Density-matrix conditions for a seven-site cluster with 11 bonds in the attractive Hubbard model

The seven sites have one orbital each, and the 11 bonds are 1–2–…–7, 1–5, 2–5, 2–7, 3–7 and 4–6. The Hamiltonian is H = −Σ tᵢⱼhᵢⱼ + U Σ nᵢ↑nᵢ↓, where hᵢⱼ = Σσ (c†ᵢσ cⱼσ + h.c.) hops along a bond. The hopping tᵢⱼ is 1.5 on 3–7 and 4–6, and 1 on the other bonds, with U = −4.

We bound E₀, the lowest energy of this finite lattice model with seven electrons and any spin, by minimizing ⟨H⟩ under conditions that every two-electron density matrix obeys. The dual solutions are verified in interval arithmetic.

Bounds are rounded outwards (lower ones down, upper ones up, after a tiny safety margin that can shift even round values). Gaps, gains and their percentages come from the printed numbers.

The one-electron levels are −3.523, −1.351, −1.180, 0.500, 1.203, 1.851 and 2.500, so seven free electrons leave an open shell, with one in the orbital at 0.500. The best determinant found gives E₀ ≤ −18.590 and a Lanczos vector of spin 1/2 over 1225 determinants gives E₀ ≤ −19.654, a correlation energy of 1.064.

Averaged over spin rotations and the four permutations of the sites that preserve H, the one- and two-electron density matrices have 203 distinct entries, which fix ⟨H⟩ and are tied by ⟨Σnᵢ⟩ = 7 and ⟨c†c(Σnᵢ − 7)⟩ = 0. Condition D asks for ⟨A†A⟩ ≥ 0 for every combination A of products cc, which gives blocks of 28 singlet and 21 triplet pairs. Alone, it lets all 21 electron pairs take the ground state of two electrons with the one-body terms divided by 6. That energy is at least −4.1213 for a singlet and −0.8123 for a triplet, so E₀ ≥ 21×(−4.1213) = −86.5473. This puts 2.11 electrons in one orbital.

Q does the same for c†c†, and G for c†c less a constant, with 49 charge and 49 spin operators. T1 and T2 ask for ⟨A†A + AA†⟩ ≥ 0 with A made of ccc or of c†cc, in which three-electron terms cancel; T2 has 343 spin-½ and 147 spin-3/2 operators. Symmetry splits the blocks further.

conditions | largest block | seconds | E₀ ≥ | gap/correlation energy
DQ | 11 | 0.07 | −84.001 | 6048%
DG | 15 | 0.1 | −20.879 | 115%
DQG | 15 | 0.2 | −20.729 | 101%
DQG + T1 | 30 | 0.3 | −20.404 | 70%
DQG + T2 terms within a bond | 24 | 0.2 | −20.729 | 101%
DQG + T2 terms on any two sites | 39 | 0.3 | −20.622 | 91%
DQG + T1 + T2 | 93 | 1.8 | −20.282 | 59%
DQG at Sᶻ = ½, without the spin average | 29 | 0.8 | −19.991 | 32%

The optima found violate the missing conditions by these lowest eigenvalues, for A with a unit vector of coefficients over distinct products of spin orbitals.

optimum | Q (singlet, triplet) | G (charge, spin) | T1 (spin ½, 3/2) | T2 (spin ½, 3/2)
D | −0.83, −0.76 | −4.3, −5.3 | −1.4, −1.3 | −5.3, −5.3
DQ | imposed | −0.49, −2.5 | −0.50, −0.50 | −2.5, −2.5
DG | −0.14, −0.033 | imposed | −0.14, −0.076 | −0.18, −0.12
DQG | imposed | imposed | −0.085, −0.089 | −0.064, −0.043
DQG + T1 | imposed | imposed | imposed | −0.027, −0.028

A most violated T2 operator at the DQG optimum has 1%, 59% and 40% of its weight on one, two and three sites. Of the 0.447 that T1 and T2 gain together, T1 alone brings 73% and T2 within bonds 0%. Taking one block out of DQG lowers its unrounded bound by 63.272 for G's spin block, 0.086 for G's charge block, 0.068 for Q's singlets, 0.021 for D's singlets, 0.015 for D's triplets and 0.006 for Q's triplets. Some of the uncertified optimal moments compare with the symmetry-averaged trial state's as follows.

moment | DQ | DQG | all five | trial state
⟨n₁⟩ | 1.000 | 1.015 | 1.055 | 0.972
⟨n₂⟩ | 1.000 | 0.863 | 0.905 | 0.798
⟨n₃⟩ | 1.000 | 1.065 | 1.034 | 1.108
⟨n₁↑n₁↓⟩ | 3.000 | 0.408 | 0.443 | 0.357
⟨n₂↑n₂↓⟩ | 3.000 | 0.317 | 0.339 | 0.245
⟨n₃↑n₃↓⟩ | 3.000 | 0.426 | 0.408 | 0.364
⟨h₁₂⟩ | 0.000 | 1.002 | 0.886 | 1.127
⟨h₂₃⟩ | 0.000 | 0.699 | 0.651 | 0.734
⟨h₂₅⟩ | 0.000 | 0.633 | 0.621 | 0.626
⟨h₃₄⟩ | 0.000 | 0.570 | 0.498 | 0.632
⟨h₃₇⟩ | 0.000 | 1.059 | 1.091 | 1.122
⟨S₁·S₂⟩ | 0.000 | −0.061 | −0.056 | −0.076
⟨S₂·S₃⟩ | 0.000 | −0.032 | −0.035 | −0.036
⟨S₂·S₅⟩ | 0.000 | −0.030 | −0.030 | −0.035
⟨S₃·S₄⟩ | 0.000 | −0.026 | −0.020 | −0.016
natural occupation 3 | 1.000 | 1.777 | 1.704 | 1.827
natural occupation 4 | 1.000 | 0.927 | 0.799 | 1.015
natural occupation 5 | 1.000 | 0.289 | 0.420 | 0.148

As the electron number N varies, the first three rungs give these lower bounds.

N | best determinant | trial spin | E₀ ≤ | DQ | DG | DQG | last gap/correlation energy
3 | −9.662 | 1/2 | −10.167 | −15.224 | −10.645 | −10.645 | 95%
4 | −12.673 | 0 | −13.674 | −26.531 | −13.738 | −13.738 | 6.4%
5 | −14.460 | 1/2 | −15.467 | −42.046 | −16.411 | −16.394 | 92%
6 | −17.466 | 0 | −18.789 | −61.369 | −18.996 | −18.972 | 14%
7 | −18.590 | 1/2 | −19.654 | −84.001 | −20.879 | −20.729 | 101%
8 | −20.880 | 0 | −22.047 | −65.633 | −22.530 | −22.341 | 25%
9 | −21.568 | 1/2 | −22.469 | −50.065 | −23.890 | −23.607 | 126%